Ising sawtooth chain, with J₁, J₂ and h

Each cell of an infinite sawtooth chain has spins a and b, each ±1. A prime marks a spin of the previous cell. The energy is the sum over cells of w = J₁aa′ + J₂(ab + ab′) − h(a + b). Bound the least energy per cell, E₀, over all sequences, for (J₁, J₂, h) = (2, 3, 10), (1, 2, 3) and (1, −3, 8).

Write a cell (a, b) as U = ++, X = +−, Y = −+ or D = −−. A sequence is a walk v → v′ on 4 states, the last cell, and w(x) is the cost of appending x. For any function u, u(v′) − u(v) telescopes, so E₀ ≥ min [w + u(v′) − u(v)] over all steps. Any cycle's mean cost is an upper bound, and the best u reaches the minimum mean cycle.

For (2, 3, 10), no step is cheaper than appending U to D, so E₀ ≥ −2 − 20 = −22. Howard's policy iteration chooses one step p from each state, at first the cheapest. It keeps the best cycle, reroutes the states that miss it, and solves u(v) = w − (cycle mean) + u(v′) along p. The next round takes the steps of least w + u(v′). The table gives each round's p, after rerouting, and its u.

v | w(U) | w(X) | w(Y) | w(D) | p₁ | u₁
U | −12 | 2 | −8 | 18 | U | 0
X | −18 | −4 | −2 | 24 | U | −6
Y | −16 | −2 | −4 | 22 | U | −4
D | −22 | −8 | 2 | 28 | U | −10

Round 1: repeating (U) gives E₀ ≤ −12. Take u = u₁. Then no excess Δ = w + u(v′) − u(v) + 12 is negative:

v | u | Δ(U) | Δ(X) | Δ(Y) | Δ(D)
U | 0 | 0 | 8 | 0 | 20
X | −6 | 0 | 8 | 12 | 32
Y | −4 | 0 | 8 | 8 | 28
D | −10 | 0 | 8 | 20 | 40

Δ vanishes along U → U, which repeats (U), so E₀ = J₁ + 2J₂ − 2h = −12. Other cycles, such as (UY), have no excess either. In all, 3 steps on 2 states lie on such cycles. The largest eigenvalue of their adjacency matrix is the root 1.6180 of x² − x − 1, whose logarithm, 0.481, is the residual entropy per cell. Now vary h ≥ 0 alone. As E₀ is concave, certificates at the crossings and limits (not shown) prove the whole table.

a ground state | E₀ | range
(X) | −4 | 0 ≤ h ≤ 2
(UY) | −2 − h | 2 ≤ h ≤ 10
(U) | 8 − 2h | h ≥ 10

For (1, 2, 3), no step is cheaper than appending U to D, so E₀ ≥ −1 − 6 = −7.

v | w(U) | w(X) | w(Y) | w(D) | p₁ | u₁
U | −1 | 1 | −5 | 5 | Y | 0
X | −5 | −3 | −1 | 9 | U | −1
Y | −3 | −1 | −3 | 7 | U | 1
D | −7 | −5 | 1 | 11 | U | −3

Round 1: repeating (YU) gives E₀ ≤ −4. Take u = u₁. Then no excess Δ = w + u(v′) − u(v) + 4 is negative:

v | u | Δ(U) | Δ(X) | Δ(Y) | Δ(D)
U | 0 | 3 | 4 | 0 | 6
X | −1 | 0 | 1 | 5 | 11
Y | 1 | 0 | 1 | 1 | 7
D | −3 | 0 | 1 | 9 | 15

Δ vanishes along Y → U → Y, which repeats (UY), so E₀ = −J₁ − h = −4. No other cycle ties. A cheapest fault, …(UY) Y (UY)…, pays 1 on Y → Y. Now vary h ≥ 0 alone.

a ground state | E₀ | range
(X) | −3 | 0 ≤ h ≤ 2
(UY) | −1 − h | 2 ≤ h ≤ 6
(U) | 5 − 2h | h ≥ 6

For (1, −3, 8), no step is cheaper than appending U to Y, so E₀ ≥ −1 − 6 − 16 = −23.

v | w(U) | w(X) | w(Y) | w(D) | p₁ | u₁
U | −21 | 1 | 5 | 15 | U | 0
X | −15 | 7 | −1 | 9 | U | 6
Y | −23 | −1 | 7 | 17 | U | −2
D | −17 | 5 | 1 | 11 | U | 4

Round 1: repeating (U) gives E₀ ≤ −21. Take u = u₁. Then no excess Δ = w + u(v′) − u(v) + 21 is negative:

v | u | Δ(U) | Δ(X) | Δ(Y) | Δ(D)
U | 0 | 0 | 28 | 24 | 40
X | 6 | 0 | 28 | 12 | 28
Y | −2 | 0 | 28 | 28 | 44
D | 4 | 0 | 28 | 16 | 32

Δ vanishes along U → U, which repeats (U), so E₀ = J₁ + 2J₂ − 2h = −21. No other cycle ties. A cheapest fault, …(U) YU (U)…, pays 24 on U → Y. Now vary J₂ alone.

a ground state | E₀ | range
(U) | 2J₂ − 15 | J₂ ≤ 3
(UY) | −9 | 3 ≤ J₂ ≤ 5
(X) | 1 − 2J₂ | J₂ ≥ 5